Proving the ground-state spin of a ligand-centred triangle of three spin-1 ions, with an extra electron as the crystal field varies

The cluster has eight orbitals and 11 electrons, with model parameters in eV:
- ions A, B and C: orbitals d₁ and d₂ at ε = −6; U = 6, J = 1
- ligand L: orbitals x and y at ε = −6; U = 4, J = 1.2
Each atom has Σ εᵢnᵢ + U Σ nᵢ↑nᵢ↓, plus Kanamori's (U − 5J/2)nᵢnⱼ − 2J Sᵢ·Sⱼ + J(c†ᵢ↑c†ᵢ↓cⱼ↓cⱼ↑ + h.c.) for each pair of its orbitals. The hopping −t Σσ (c†ᵢσ cⱼσ + h.c.) has t = 0.6 for A(d₁)–L(x); t = −0.3 for B(d₁)–L(x) and C(d₁)–L(x); t = 0.52 for B(d₁)–L(y); t = −0.52 for C(d₁)–L(y).

Let H(λ) be this Hamiltonian with λ eV added to the levels of A(d₂), B(d₂) and C(d₂). E(S) is the finite model's lowest energy with 11 electrons and total spin S. Which spin is lowest at each point of 1.5 ≤ λ ≤ 4?

Lower bounds are rounded down, intervals where the spin is proved are rounded inwards, and those that contain a crossing outwards. Percentages come from the printed intervals.

Values on a grid prove nothing in between, but each E is a minimum of functions linear in λ, and so is concave. It therefore lies above the chord through any two lower bounds, between their points, and below the straight line ⟨H(λ)⟩ of any one trial state, whose slope is that state's occupation of the raised orbitals. The lower bounds below come from verified Cholesky factorizations (the numbers of multiplets are 1008 for S = 1/2 and 56 for S = 5/2; 3.0 s in all), and the lines from the lowest state at each point, rounded upwards.

λ | E(1/2) ≥ | line above E(1/2) | E(5/2) ≥ | line above E(5/2) | other spins ≥
1.5 | −30.7192 | −35.2191 + 3.0001λ | −30.7613 | −35.2612 + 3.0001λ | −30.7406
2.5 | −27.7192 | −35.2191 + 3.0001λ | −27.7613 | −35.2612 + 3.0001λ | −27.7406
2.8 | −26.8192 | −35.2191 + 3.0001λ | −26.8613 | −35.2612 + 3.0001λ | −26.8406
2.9 | −26.5192 | −35.2191 + 3.0001λ | −26.5613 | −35.2612 + 3.0001λ | −26.5406
2.95 | −26.3854 | −29.6626 + 1.111λ | −26.4113 | −35.2612 + 3.0001λ | −26.3986
3 | −26.3299 | −29.6521 + 1.1075λ | −26.2613 | −35.2612 + 3.0001λ | −26.2959
4 | −25.2487 | −29.4941 + 1.0614λ | −23.2613 | −35.2612 + 3.0001λ | −24.2553

The lines above E(1/2) from λ = 3 and 4 meet at λ ≈ 3.42733, at a height of −25.8563. The nearest rival chord, under the other spins, is at −25.4239 there and clears both ends too, so S = 1/2 on that whole interval. Between λ = 2.95 and 3, the chord under the other spins minus the line −35.2612 + 3.0001λ above E(5/2) goes from 0.012305 to −0.0350, which gives S = 5/2 from 2.95 up to 2.9630. Between λ = 3 and 2.95, the chord under the other spins minus the line −29.6521 + 1.1075λ above E(1/2) goes from 0.0337 to −0.013625, which gives S = 1/2 from 3 down to 2.965. The points were chosen one at a time, each near the middle of a long stretch that was still open. Using every interval's chords and the lines from its two ends, they decide this much:

point added | proved | share of the range left open
1.5 and 4 | S = 5/2 on (1.5, 1.55); S = 1/2 on (3.36, 4) | 72%
2.5 | S = 5/2 on (1.5, 2.53); S = 1/2 on (3.22, 4) | 28%
3 | S = 5/2 on (1.5, 2.68); S = 1/2 on (2.99, 4) | 12%
2.8 | S = 5/2 on (1.5, 2.87); S = 1/2 on (2.98, 4) | 4.4%
2.9 | S = 5/2 on (1.5, 2.936); S = 1/2 on (2.975, 4) | 1.6%
2.95 | S = 5/2 on (1.5, 2.963); S = 1/2 on (2.9643, 4) | 0.052%

The sextet and the doublet cross somewhere in 2.9630 ≤ λ ≤ 2.9643. At λ = 2.95 their lines' slopes are 3.0001 and 1.111, so raising λ favours the doublet.